A quantum dot of 20 unit cubes in three layers

Layer 1:
· A B ·
C D E F
G H I ·

Layer 2:
· J K ·
· L M N
O P Q ·

Layer 3:
· · · ·
· R S ·
T · · ·

Layers are stacked along z, with x to the right and y up the page. Bound the lowest eigenvalue λ of the continuum −∇² in the union of A to T, with ψ = 0 on its surface. How is the kinetic energy shared between the directions?

Bounds, including the ranges in percent, are rounded outwards (lower ones down, upper ones up). Gaps and those ranges come from the printed bounds.

Enlarging the dot lowers λ, so the enclosing 4×3×3 box gives λ ≥ π²(1/16 + 1/9 + 1/9) ≥ 2.810. The ball of the same volume 20, with a radius just under 1.6839, lies lower too (Faber–Krahn), so λ ≥ π²/1.6839² ≥ 3.480. Along a wall-to-wall chord of length ℓ, the kinetic energy is at least π²/ℓ² per unit probability. Summed over the axis-parallel chords through a point, 1/ℓ² is 1/16 + 1/9 + 1/9 = 41/144 in D and E; 1/9 + 1/9 + 1/9 = 1/3 in L and M; 1/9 + 1/9 + 1/4 = 17/36 in G, H, I, P and Q; 1/9 + 1/4 + 1/4 = 11/18 in A, B, J and K; 1/9 + 1/9 + 1 = 11/9 in O; 1/16 + 1/4 + 1 = 21/16 in C and F; and no less in N, R, S and T. So λ ≥ 41π²/144 ≥ 2.810.

A plane section, which costs at least its own lowest level (certified separately), can replace two of the chords. Each cube then pays for its section and for the chord normal to it.

normal | sections and their lower bounds | a cheapest cube | λ ≥
x | ADHJLPR, BEIKMQS 3.26; CGOT 9.35; FN 12.33 | D: 3.26 + π²/16 | 3.87
y | CDEFLMNRS 2.67; GHIOPQT 3.47; ABJK 4.93 | D: 2.67 + π²/9 | 3.76
z | ABCDEFGHI 2.57; JKLMNOPQ 3.20; RS 12.33; T 19.73 | D: 2.57 + π²/9 | 3.66

The inscribed 2×3×2 box ABDEHIJKLMPQ gives λ ≤ 11π²/18 ≤ 6.032. A better trial state mixes the normalized ground states of four boxes, each extended by zero: u₁ on ABDEHIJKLMPQ (2×3×2, level 6.032), u₂ on CDEGHI (3×2×1, level 13.44), u₃ on DEFLMN (3×1×2, level 13.44) and u₄ on DELMRS (2×1×3, level 13.44). Where they overlap, (∫uᵢuⱼ, ∫∇uᵢ·∇uⱼ) is (0.394, 1.84) for u₁u₂; (0.580, 2.71) for u₁u₃ and u₁u₄; (0.219, 1.11) for u₂u₃; (0.174, 0.812) for u₂u₄; (0.656, 7.92) for u₃u₄. These are rounded to the safe side, and ψ = 50u₁ + 3u₂ + 3u₃ + 3u₄ has ∫ψ² ≥ 3012.082 and ∫|∇ψ|² ≤ 17798.036, so λ ≤ 5.909.

Hersch's method gives each shared face its own number p, and adds p∫ψ² over that face to the energy on one side and −p∫ψ² on the other, which changes nothing in total. Each cube then separates into intervals with these Robin coefficients at their ends (∞ at walls), and λ is at least the lowest cube's level. The table gives each interval's two coefficients and its ground state, with rounded constants and coordinates measured within the cube, and adds up the exact levels, each rounded down.

cube | x ends: ground state | y | z | level ≥
A | (∞, −0.1): sin(1.50x) | (−0.8, ∞): sin(0.759(1−y)) | (∞, −0.1): sin(1.50z) | 2.26 + 0.57 + 2.26 = 5.09
B | (0.1, ∞): sin(1.63(1−x)) | (−0.8, ∞): sin(0.759(1−y)) | (∞, −0.3): sin(1.35z) | 2.66 + 0.57 + 1.82 = 5.05
C | (∞, −2.7): sinh(2.67x) | (−0.1, ∞): sin(1.50(1−y)) | (∞, ∞): sin(πz) | −7.16 + 2.26 + 9.86 = 4.96
D | (2.7, −0.1): sin(1.09x + 0.39) | (0.4, 0.8): cos(1.03y − 0.37) | (∞, 0.1): sin(1.63z) | 1.19 + 1.06 + 2.66 = 4.91
E | (0.1, 2.6): sin(1.22(1−x) + 0.44) | (0.8, 0.8): cos(1.19y − 0.59) | (∞, −0.2): sin(1.43z) | 1.47 + 1.40 + 2.05 = 4.92
F | (−2.6, ∞): sinh(2.57(1−x)) | (∞, ∞): sin(πy) | (∞, −0.3): sin(1.35z) | −6.61 + 9.86 + 1.82 = 5.07
G | (∞, −1.5): sinh(1.29x) | (∞, 0.1): sin(1.63y) | (∞, 0.9): sin(1.99z) | −1.66 + 2.66 + 3.97 = 4.97
H | (1.5, 0): cos(0.988(1−x)) | (∞, −0.4): sin(1.26y) | (∞, 0): sin(πz/2) | 0.97 + 1.59 + 2.46 = 5.02
I | (0, ∞): cos(πx/2) | (∞, −0.8): sin(0.759y) | (∞, −0.2): sin(1.43z) | 2.46 + 0.57 + 2.05 = 5.08
J | (∞, −0.1): sin(1.50x) | (−1, ∞): (1−y) | (0.1, ∞): sin(1.63(1−z)) | 2.26 + 2.66 = 4.92
K | (0.1, ∞): sin(1.63(1−x)) | (−1.2, ∞): sinh(0.790(1−y)) | (0.3, ∞): sin(1.74(1−z)) | 2.66 − 0.63 + 3.03 = 5.06
L | (∞, 0): sin(πx/2) | (0.5, 1): cos(1.14y − 0.41) | (−0.1, 2.6): sin(1.08(1−z) + 0.39) | 2.46 + 1.29 + 1.17 = 4.92
M | (0, 2.8): cos(1.17x) | (1.1, 1.2): cos(1.39y − 0.67) | (0.2, 2.8): sin(1.29(1−z) + 0.43) | 1.37 + 1.91 + 1.66 = 4.94
N | (−2.8, ∞): sinh(2.78(1−x)) | (∞, ∞): sin(πy) | (0.3, ∞): sin(1.74(1−z)) | −7.72 + 9.86 + 3.03 = 5.17
O | (∞, −2.2): sinh(2.14x) | (∞, ∞): sin(πy) | (−0.9, 3.8): sinh(0.516(1−z) + 0.14) | −4.58 + 9.86 − 0.27 = 5.01
P | (2.2, 0): cos(1.11(1−x)) | (∞, −0.5): sin(1.17y) | (0, ∞): cos(πz/2) | 1.22 + 1.35 + 2.46 = 5.03
Q | (0, ∞): cos(πx/2) | (∞, −1.1): sinh(0.553y) | (0.2, ∞): sin(1.69(1−z)) | 2.46 − 0.31 + 2.85 = 5.00
R | (∞, −0.3): sin(1.35x) | (∞, ∞): sin(πy) | (−2.6, ∞): sinh(2.57(1−z)) | 1.82 + 9.86 − 6.61 = 5.07
S | (0.3, ∞): sin(1.74(1−x)) | (∞, ∞): sin(πy) | (−2.8, ∞): sinh(2.78(1−z)) | 3.03 + 9.86 − 7.72 = 5.17
T | (∞, ∞): sin(πx) | (∞, ∞): sin(πy) | (−3.8, ∞): sinh(3.80(1−z)) | 9.86 + 9.86 − 14.42 = 5.30

Hence λ ≥ 4.91, set by D, which beats the planes' 3.87. Subdividing tightens this. Each row below uses the optimal p on its grid for the lower bound, and Rayleigh–Ritz with piecewise triquadratic functions for the upper one. Graded parts grow as 1:3:5 from both ends.

parts per side | numbers p | functions | lower | upper | gap/upper | time
1 | 32 | 69 | 4.98 | 5.40 | 7.8% | 20 ms
2 equal | 368 | 875 | 5.07 | 5.33 | 4.9% | 70 ms
4 equal | 3392 | 8535 | 5.17 | 5.31 | 2.6% | 0.9 s
4 graded | 3392 | 8535 | 5.211 | 5.294 | 1.6% | 1.1 s
6 graded | 11952 | 30659 | 5.246 | 5.289 | 0.81% | 9.3 s

Let T be the ground state's kinetic energy along one axis. Multiplying that term by t is the same as dividing lengths along the axis by √t, and the new level is at most 5.289 + (t − 1)T.

axis | t | lower | upper | hence
x | 0.64 | 4.565 | 4.628 | T ≤ 2.02
x | 1.44 | 5.93 | 6.05 | T ≥ 1.45
y | 0.64 | 4.656 | 4.742 | T ≤ 1.76
y | 1.44 | 5.805 | 5.883 | T ≥ 1.17
z | 0.64 | 4.445 | 4.516 | T ≤ 2.35
z | 1.44 | 6.089 | 6.188 | T ≥ 1.81

With 5.246 ≤ λ ≤ 5.289, T is 27% to 39% of λ along x (the best trial state has 33.6%), 22% to 34% of λ along y (the best trial state has 26.8%) and 34% to 45% of λ along z (the best trial state has 39.6%).